Handy–Bessis bounds for the potential x⁶ − 15x⁴ on −1 < x < 1

A particle is held in −1 < x < 1 by hard walls, where ψ = 0. It has H = p² + V, with V = x⁶ − 15x⁴ and ħ = 2m = 1. Bound the lowest level, E₀.

Bounds, including derived ones, are rounded outwards (lower ones down, upper ones up). Widths come from the printed numbers.

The lowest state has no node, so μₜ = ∫xᵗψ dx are the moments of a positive measure. For a test function h, (H − E)h = R with
  R = −h″ + (x⁶ − 15x⁴ − E)h.
At E = E₀, ∫Rψ dx = −σh(−1) − σh(1), where σ = |ψ′| at x = 1. Taking h = xᵗ for even t gives
  μₜ₊₆ − 15μₜ₊₄ − Eμₜ − t(t − 1)μₜ₋₂ + 2σ = 0
With μ₀ = 1, in terms of E, μ₂, μ₄ and μ₆,
  σ = 0.5E + 7.5μ₄ − 0.5μ₆
  μ₈ = 2 − E + Eμ₂ − 15μ₄ + 16μ₆
  μ₁₀ = 30 − 16E + 12μ₂ + 15Eμ₂ − 240μ₄ + Eμ₄ + 241μ₆
  μ₁₂ = 450 − 241E + 180μ₂ + 225Eμ₂ − 3585μ₄ + 15Eμ₄ + 3616μ₆ + Eμ₆
  μ₁₄ = 6750 − 3614E − E² + 2700μ₂ + 3375Eμ₂ + E²μ₂ − 53790μ₄ + 210Eμ₄ + 54297μ₆ + 31Eμ₆

Their Hankel matrix must be positive, also when weighted by 1 − x². For instance,
  μ₄μ₈ − μ₆² = 2μ₄ − Eμ₄ + Eμ₂μ₄ − 15μ₄² + 16μ₄μ₆ − μ₆² ≥ 0
  μ₆μ₁₀ − μ₈² = −4 + 4E − E² − 4Eμ₂ + 2E²μ₂ + 60μ₄ − 30Eμ₄ − 34μ₆ + 16Eμ₆ − E²μ₂² + 30Eμ₂μ₄ + 12μ₂μ₆ − 17Eμ₂μ₆ − 225μ₄² + 240μ₄μ₆ + Eμ₄μ₆ − 15μ₆² ≥ 0
Where that fails, some h has R > 0 and is not negative at a wall, which the integral above forbids at E₀. At E = −1,
  h = −x² + 1.02
  h″ = −2
  R = −x⁸ + 16.02x⁶ − 15.3x⁴ − x² + 3.02
R is positive for −1 < x < 1, with minimum 0.077 at x ≈ ±0.841. As h > 0 too, the local energy E + R/h exceeds E, and E₀ > −1 (Barta).
At E = 1.79,
  h = x⁸ − 1.86x⁶ + 0.5x⁴ − 3.16x² + 3.521
  h″ = 56x⁶ − 55.8x⁴ + 6x² − 6.32
  R = x¹⁴ − 16.86x¹² + 28.4x¹⁰ − 12.45x⁸ − 1.7496x⁶ + 2.09x⁴ − 0.3436x² + 0.01741
R is positive for −1 < x < 1, with minimum 0.0012 at x ≈ ±0.327. Also h > 0, so E₀ > 1.79.
At E = 2.7,
  h = −x⁴ + 5x² − 3.94
  h″ = −12x² + 10
  R = −x¹⁰ + 20x⁸ − 78.94x⁶ + 61.8x⁴ − 1.5x² + 0.638
R is positive for −1 < x < 1, with minimum 0.63 at x ≈ ±0.111. Here h(1) = 0.06, and h changes sign at x ≈ ±0.990. Kept only where h < 0, so that hR < 0, the test function is a trial state of energy below E, so E₀ < 2.7.
At E = 1.802,
  h = −x⁸ + 1.845x⁶ − 0.5x⁴ + 3.12x² − 3.4644
  h″ = −56x⁶ + 55.35x⁴ − 6x² + 6.24
  R = −x¹⁴ + 16.845x¹² − 28.175x¹⁰ + 12.422x⁸ + 2.41091x⁶ − 2.483x⁴ + 0.37776x² + 0.0028488
R is positive for −1 < x < 1, with minimum 0.0019 at x ≈ ±0.559. Here h(1) = 0.0006, and h changes sign just inside the walls, so E₀ < 1.802.
The table has the best bounds found as more moments are used, each with an exactly checked h. Diagonalization guides the search for E. The interval's width is relative to the first excitation energy, E₁ − E₀ ≈ 6.31.

moments up to | largest parity block | E₀ | width | seconds
x⁶ | 2 | ≥ −14.1 | — | 0.02
x⁸ | 3 | ≥ −0.4 | — | 0.03
x¹⁰ | 3 | [1.56, 2.5] | 0.15 | 0.03
x¹² | 4 | [1.57, 2.19] | 0.098 | 0.03
x¹⁴ | 4 | [1.7925, 1.8002] | 0.0012 | 0.04
x¹⁶ | 5 | [1.7926, 1.7984] | 9.2×10⁻⁴ | 0.04
x²⁰ | 6 | [1.796611, 1.796658] | 7.4×10⁻⁶ | 0.05
x²⁴ | 7 | [1.7966266, 1.7966287] | 3.3×10⁻⁷ | 0.07

With moments up to x¹⁰: without the matrix weighted by 1 − x², only E₀ ≥ −500.5 is found.

E₀ is concave in the coefficient of x⁶ in V, with slope ⟨x⁶⟩. The same method gives E₀ ≥ 1.7894277 at 0.7 and E₀ ≥ 1.8037985 at 1.3. The chords to E₀ ≤ 1.7966287 at 1 put ⟨x⁶⟩ in [0.02389, 0.02401], and diagonalization gives 0.02395.

Let E* be the lowest level for odd states. With test functions x h,
  R = −h″ − 2x⁻¹h′ + (x⁶ − 15x⁴ − E)h
  μₜ₊₆ − 15μₜ₊₄ − Eμₜ − t(t + 1)μₜ₋₂ + 2σ = 0
  σ = 0.5E + 7.5μ₄ − 0.5μ₆
  μ₈ = 6 − E + Eμ₂ − 15μ₄ + 16μ₆
  μ₁₀ = 90 − 16E + 20μ₂ + 15Eμ₂ − 240μ₄ + Eμ₄ + 241μ₆
At E = 7.5,
  h = x⁴ − 4.6x² + 3.61
  h′ = 4x³ − 9.2x
  h″ = 12x² − 9.2
  R = x¹⁰ − 19.6x⁸ + 72.61x⁶ − 61.65x⁴ + 14.5x² + 0.525
R is positive for −1 < x < 1, with minimum 0.19 at x ≈ ±0.742. Also h > 0, so E* > 7.5.
At E = 8.6,
  h = −x⁶ − 3x⁴ + 16.6x² − 12.58
  h′ = −6x⁵ − 12x³ + 33.2x
  h″ = −30x⁴ − 36x² + 33.2
  R = −x¹² + 12x¹⁰ + 61.6x⁸ − 252.98x⁶ + 256.5x⁴ − 82.76x² + 8.588
R is positive for −1 < x < 1, with minimum 0.22 at x ≈ ±0.489. Here h(1) = 0.02, and h changes sign just inside the walls, so E* < 8.6.
Moments up to x²⁴ put E* in [8.10228608, 8.10228690], and E* − E₀ in [6.30565738, 6.30566030].